Two strictly correlated electrons in a dome-shaped cloud with a dome-shaped core

In continuous three-dimensional space, two electrons have a density ρ that is the sum of a part ∝ (1 − r²/4)^(3/2) for r < 2, holding 0.5, and a part ∝ √(1 − r²/16) for r < 4, holding 1.5. Pairs at distance d repel with w = 1/d. V is the least mean repulsion of any plan, a joint distribution of the two positions with density ρ.

Bounds on the repulsion are rounded outwards (lower ones down, upper ones up). Gaps come from the printed numbers.

The distance is at most r₁ + r₂, with equality on opposite sides of the centre. Its mean is therefore at most ∫rρ ≈ 0.5·1.164 + 1.5·2.716 = 4.656, and as w is falling and convex, V ≥ w(∫rρ) ≥ 0.214. Placing the second electron at −r₁ gives V ≤ ∫ρ/(4r) ≤ 0.287. Convexity also makes it best to match small radii with large ones, since swapping partners brings two distances closer together whenever one pair has both larger radii. With N(r) the mean number within r, the optimal plan has N(r₁) = t and N(r₂) = 2 − t, for t uniform in (0, 1). The two radii meet at r = 2.42.

To bound its energy, cut t into K equal slices. Since w is convex, a pair's mean repulsion in a slice is at least w at its mean distance (Jensen), and at most the chord of w there, drawn across all distances that the positions' ranges allow (w at the least, if they are unbounded). For K = 5, with the chords from unrounded radii:
t | inner radius | outer radius | mean distance | repulsion ≥ | ≤
0 to 0.2 | 0 to 0.989 | 3.60 to 4.00 | 0.72421 + 3.7653 | 0.22274 | 0.22828
0.2 to 0.4 | 0.989 to 1.32 | 3.32 to 3.60 | 1.160 + 3.456 | 0.21663 | 0.21759
0.4 to 0.6 | 1.32 to 1.62 | 3.04 to 3.32 | 1.468 + 3.181 | 0.21510 | 0.21594
0.6 to 0.8 | 1.62 to 2.02 | 2.75 to 3.04 | 1.8033 + 2.9005 | 0.21259 | 0.21373
0.8 to 1 | 2.02 to 2.42 | 2.42 to 2.75 | 2.2303 + 2.5936 | 0.20730 | 0.20853

Averaging over the slices, with the last upper bound standing for V in gap/V:
K | V ≥ | V ≤ | gap/V | time
1 | 0.214 | 0.270 | 26% | <0.01 s
2 | 0.2148 | 0.2263 | 5.4% | <0.01 s
5 | 0.214872 | 0.216814 | 0.90% | 0.01 s
20 | 0.214894 | 0.215045 | 0.070% | 0.06 s
100 | 0.2148986 | 0.2149070 | 0.0039% | 0.2 s
500 | 0.21489902 | 0.21489959 | 0.00027% | 1 s

The dual certificate is the Kantorovich potential u, with u′(r) = w′(r + f), where f is the partner's radius, and u(∞) = 0. Then u(r₁) + u(r₂) − w(d) is greatest on the plan, where it equals 0.441, so V = ∫ρu − 0.441. Uncertified values:
r | N(r) | f | w(r + f) | u(r) | u(f)
0.34 | 0.010 | 3.95 | 0.233 | 0.421 | 0.253
0.6 | 0.051 | 3.85 | 0.225 | 0.407 | 0.258
0.89 | 0.152 | 3.67 | 0.219 | 0.393 | 0.267
1.2 | 0.323 | 3.42 | 0.216 | 0.378 | 0.279
1.4 | 0.455 | 3.243 | 0.215 | 0.369 | 0.287
1.6 | 0.587 | 3.06 | 0.215 | 0.360 | 0.295
1.9 | 0.751 | 2.827 | 0.212 | 0.346 | 0.306
2.2 | 0.883 | 2.62 | 0.207 | 0.333 | 0.315
2.5 | 1.043 | 2.35 | 0.206 | 0.320 | 0.327
2.9 | 1.299 | 1.80 | 0.213 | 0.303 | 0.351
3.3 | 1.587 | 1.34 | 0.216 | 0.284 | 0.372
3.7 | 1.867 | 0.849 | 0.220 | 0.265 | 0.395